Weighted Anderson clusters for the spin-1 Heisenberg J₁–J₂ chain with four-spin exchange

Each site n ∈ ℤ has a spin Sₙ of length 1 (ħ = 1), and

H = Σₙ [Sₙ·Sₙ₊₁ + Sₙ·Sₙ₊₂ − (Sₙ·Sₙ₊₁)(Sₙ₊₂·Sₙ₊₃)].

Bound the ground-state energy per site, e, by sharing each coupling among its copies in a finite cluster, equally and then optimally.

Gaps come from the printed, rounded bounds.

If the translates of K add up to H, then e is at least K's lowest level. All bounds are verified and rounded outwards. On S₁…S₄, equal shares give

K = (1/3) (S₁·S₂ + S₂·S₃ + S₃·S₄) + (1/2) (S₁·S₃ + S₂·S₄) − (S₁·S₂)(S₃·S₄).

For total spin 0, with S₁ + S₂ of length 0, 1 or 2, the matrix is [[−16/3, −4√3/9, 0], [−4√3/9, −7/3, −√15/9], [0, −√15/9, −7/3]]. The sectors of K begin at −(11 + √31)/3 ≈ −5.523 for total spin 0 (3 multiplets), −3.516 for 1 (6), −1.677 for 2 (6), −0.380 for 3 (3) and 1 for 4 (1). So e ≥ −5.523.

The lowest multiplet has ⟨S₁·S₂⟩ = −1.94, ⟨S₂·S₃⟩ = 0.51 and ⟨S₃·S₄⟩ = −1.94. To first order, moving part of a positive coupling to a copy with a higher mean raises the level. Optimizing and rounding gives

K = S₂·S₃ + 0.5 S₁·S₃ + 0.5 S₂·S₄ − (S₁·S₂)(S₃·S₄).

For total spin 0, with S₁ + S₂ of length 0, 1 or 2, the matrix is [[−4, 0, 0], [0, −2, 0], [0, 0, −4]]. The sectors of K begin at −4 for total spin 0, −3.625 for 1, −2.799 for 2, −1.303 for 3 and 1 for 4. So e ≥ −4.

Matrix-product states of bond dimension χ give e ≤ −2.722 (χ = 2), −3.180 (χ = 4), −3.199 (χ = 8) and −3.211 (χ = 16 to 48). The table has each cluster's lower bound with equal shares, that level's total spin, and the bound with optimized shares. A gap is the distance to −3.211 as a fraction of |e| ≈ 3.211.

cluster | states | equal shares | total spin | gap | optimized | gap | time
S₁…S₄ | 81 | −5.523 | 0 | 72% | −4 | 25% | 0.02 s
S₁…S₅ | 243 | −3.434 | 1 | 6.9% | −3.429 | 6.8% | 0.06 s
S₁…S₆ | 729 | −4.121 | 0 | 28% | −3.343 | 4.1% | 0.2 s
S₁…S₇ | 2187 | −3.301 | 1 | 2.8% | −3.279 | 2.1% | 0.4 s
S₁…S₈ | 6561 | −3.787 | 0 | 18% | −3.275 | 2.0% | 4 s
S₁…S₉ | 19683 | −3.269 | 1 | 1.8% | −3.245 | 1.1% | 6 s

So −3.245 ≤ e ≤ −3.211. The lower bound comes from the row S₁…S₉, by a separate certificate that is not printed. On S₁…S₇ optimizing gains 0.022. With the rest kept equal, reweighting Sₙ·Sₙ₊₁ and Sₙ·Sₙ₊₂ alone recovers over 99.9% of the unrounded gain; (Sₙ·Sₙ₊₁)(Sₙ₊₂·Sₙ₊₃) alone, 9% (separate gains need not add up).

On S₁…S₉, the rounded shares below, listed from left to right, prove e ≥ −3.246. This cluster's −3.245 in the table above uses the shares before rounding. At the optimum, some state of the lowest level gives all copies of a term one mean. The means are uncertified.

term | copies' means at equal shares | new shares | common mean at the optimum | trial state
Sₙ·Sₙ₊₁ | −0.68, −0.62, −0.61, −0.62, −0.62, −0.61, −0.62, −0.68 | −0.082, 0.099, 0.2, 0.283, 0.282, 0.2, 0.101, −0.083 | −0.652 | −0.661
Sₙ·Sₙ₊₂ | −0.63, −0.66, −0.65, −0.60, −0.65, −0.66, −0.63 | −0.002, 0.201, 0.141, 0.32, 0.14, 0.203, −0.003 | −0.598 | −0.585
(Sₙ·Sₙ₊₁)(Sₙ₊₂·Sₙ₊₃) | 2.09, 1.93, 1.95, 1.95, 1.93, 2.09 | −0.115, −0.179, −0.206, −0.206, −0.179, −0.115 | 1.995 | 1.966

Periodic rings have the uncertified energies per site −3.2729 for 8 sites (below [−3.245, −3.211]), −2.7703 for 9 (above) and −3.1919 for 10 (above).

With coupling J on (Sₙ·Sₙ₊₁)(Sₙ₊₂·Sₙ₊₃), the cluster S₁…S₄ has these rounded best shares. The upper bounds use χ ≤ 16.

J | equal-share bound | shares of Sₙ·Sₙ₊₁ | Sₙ·Sₙ₊₂ | e ≥ | e ≤
−0.25 | −2.859 | 0.2, 0.6, 0.2 | 0.5, 0.5 | −2.372 | −1.822
−0.5 | −3.674 | 0.15, 0.7, 0.15 | 0.5, 0.5 | −2.813 | −2.257
−1.5 | −7.463 | −0.2, 1.4, −0.2 | 0.5, 0.5 | −5.526 | −4.209
−2 | −9.432 | −0.25, 1.5, −0.25 | 0.5, 0.5 | −7.080 | −5.227